Energy bounds for the spin-3/2 XX chain with bonds from the substitution A → ABB, B → AA

An infinite chain has spins Sₙ of length 3/2 (ħ = 1). A bond of type A adds 0.5 (SˣₙSˣₙ₊₁ + SʸₙSʸₙ₊₁) to H, and one of type B adds SˣₙSˣₙ₊₁ + SʸₙSʸₙ₊₁. The letters are those of the infinite word that A → ABB, B → AA generates. Bound the ground-state energy per site, e.

Bounds are rounded outwards (lower ones down, upper ones up). Gaps come from the printed bounds.

The word begins ABBAAAAABBABBABBABBABBAA. The letter counts transform by [[1, 2], [2, 0]], with leading eigenvalue (1 + √17)/2, so A and B have frequencies (−3 + √17)/2 and (5 − √17)/2. Counting longer words in the substituted ones gives theirs likewise. Share each term equally among the windows of three spins that hold it. H is the sum of the windows' operators, so e is at least the mean of their lowest levels.

bonds | frequency | operator | lowest level
AA | (−11 + 3√17)/4 | 0.25 (Sˣ₁Sˣ₂ + Sʸ₁Sʸ₂) + 0.25 (Sˣ₂Sˣ₃ + Sʸ₂Sʸ₃) | −1.2721
AB | (5 − √17)/4 | 0.25 (Sˣ₁Sˣ₂ + Sʸ₁Sʸ₂) + 0.5 (Sˣ₂Sˣ₃ + Sʸ₂Sʸ₃) | −1.9174
BA | (5 − √17)/4 | 0.5 (Sˣ₁Sˣ₂ + Sʸ₁Sʸ₂) + 0.25 (Sˣ₂Sˣ₃ + Sʸ₂Sʸ₃) | −1.9174
BB | (5 − √17)/4 | 0.5 (Sˣ₁Sˣ₂ + Sʸ₁Sʸ₂) + 0.5 (Sˣ₂Sˣ₃ + Sʸ₂Sʸ₃) | −2.5443

So e ≥ −1.8340.

On four spins equal shares give −1.8150. Shares may depend on the word, if they still add up along the chain. These optimized and rounded ones do better:

bonds | frequency | operator | lowest level
AAA | (−33 + 9√17)/16 | 0.1 (Sˣ₁Sˣ₂ + Sʸ₁Sʸ₂) + 0.3 (Sˣ₂Sˣ₃ + Sʸ₂Sʸ₃) + 0.1 (Sˣ₃Sˣ₄ + Sʸ₃Sʸ₄) | −1.2535
AAB | (−11 + 3√17)/16 | 0.1 (Sˣ₁Sˣ₂ + Sʸ₁Sʸ₂) + 0.2 (Sˣ₂Sˣ₃ + Sʸ₂Sʸ₃) + 0.05 (Sˣ₃Sˣ₄ + Sʸ₃Sʸ₄) | −0.8771
ABB | (5 − √17)/4 | 0.2 (Sˣ₁Sˣ₂ + Sʸ₁Sʸ₂) + 0.6 (Sˣ₂Sˣ₃ + Sʸ₂Sʸ₃) + 0.35 (Sˣ₃Sˣ₄ + Sʸ₃Sʸ₄) | −2.8780
BAA | (−11 + 3√17)/16 | 0.05 (Sˣ₁Sˣ₂ + Sʸ₁Sʸ₂) + 0.2 (Sˣ₂Sˣ₃ + Sʸ₂Sʸ₃) + 0.1 (Sˣ₃Sˣ₄ + Sʸ₃Sʸ₄) | −0.8771
BAB | (31 − 7√17)/16 | 0.05 (Sˣ₁Sˣ₂ + Sʸ₁Sʸ₂) + 0.1 (Sˣ₂Sˣ₃ + Sʸ₂Sʸ₃) + 0.05 (Sˣ₃Sˣ₄ + Sʸ₃Sʸ₄) | −0.5002
BBA | (5 − √17)/4 | 0.35 (Sˣ₁Sˣ₂ + Sʸ₁Sʸ₂) + 0.6 (Sˣ₂Sˣ₃ + Sʸ₂Sʸ₃) + 0.2 (Sˣ₃Sˣ₄ + Sʸ₃Sʸ₄) | −2.8780

So e ≥ −1.8007.

From above, cut the chain into blocks in symmetrized ground states, so that cut bonds average to zero. For example, open blocks have ground energies −1.401 for A, −2.803 for B, −3.777 for AAA, −5.083 for AAB, −6.271 for ABB and −6.403 for BAB. Optimized cuts give e ≤ −1.007 for blocks of up to 2 spins, −1.438 for 4, −1.560 for 6 and −1.591 for 8. With up to six, the main blocks are BBABB (40% of the spins), BBAAA (18%) and AAA (12%). After 7 substitutions A and B become blocks of 803 and 622 spins that tile the chain with the frequencies of A and B. On them, matrix-product states of bond dimension 16 have energies of at most −1409.46 and −1067.45, so the mean energy over the mean length gives e ≤ −1.740.

In the optimized lower bounds below, each window may pass to the next any operator on their common spins, which can beat the shares printed above. A gap is the distance to −1.740, as a fraction of |e| ≈ 1.740.

spins | words | equal shares | gap | optimized | gap | time
3 | 4 | −1.8340 | 5.4% | −1.829 | 5.1% | 0.4 s
4 | 6 | −1.8150 | 4.3% | −1.794 | 3.1% | 3 s

Hence −1.794 ≤ e ≤ −1.740. The lower bound comes from the optimized windows of four spins in this table, by a separate certificate that is not printed.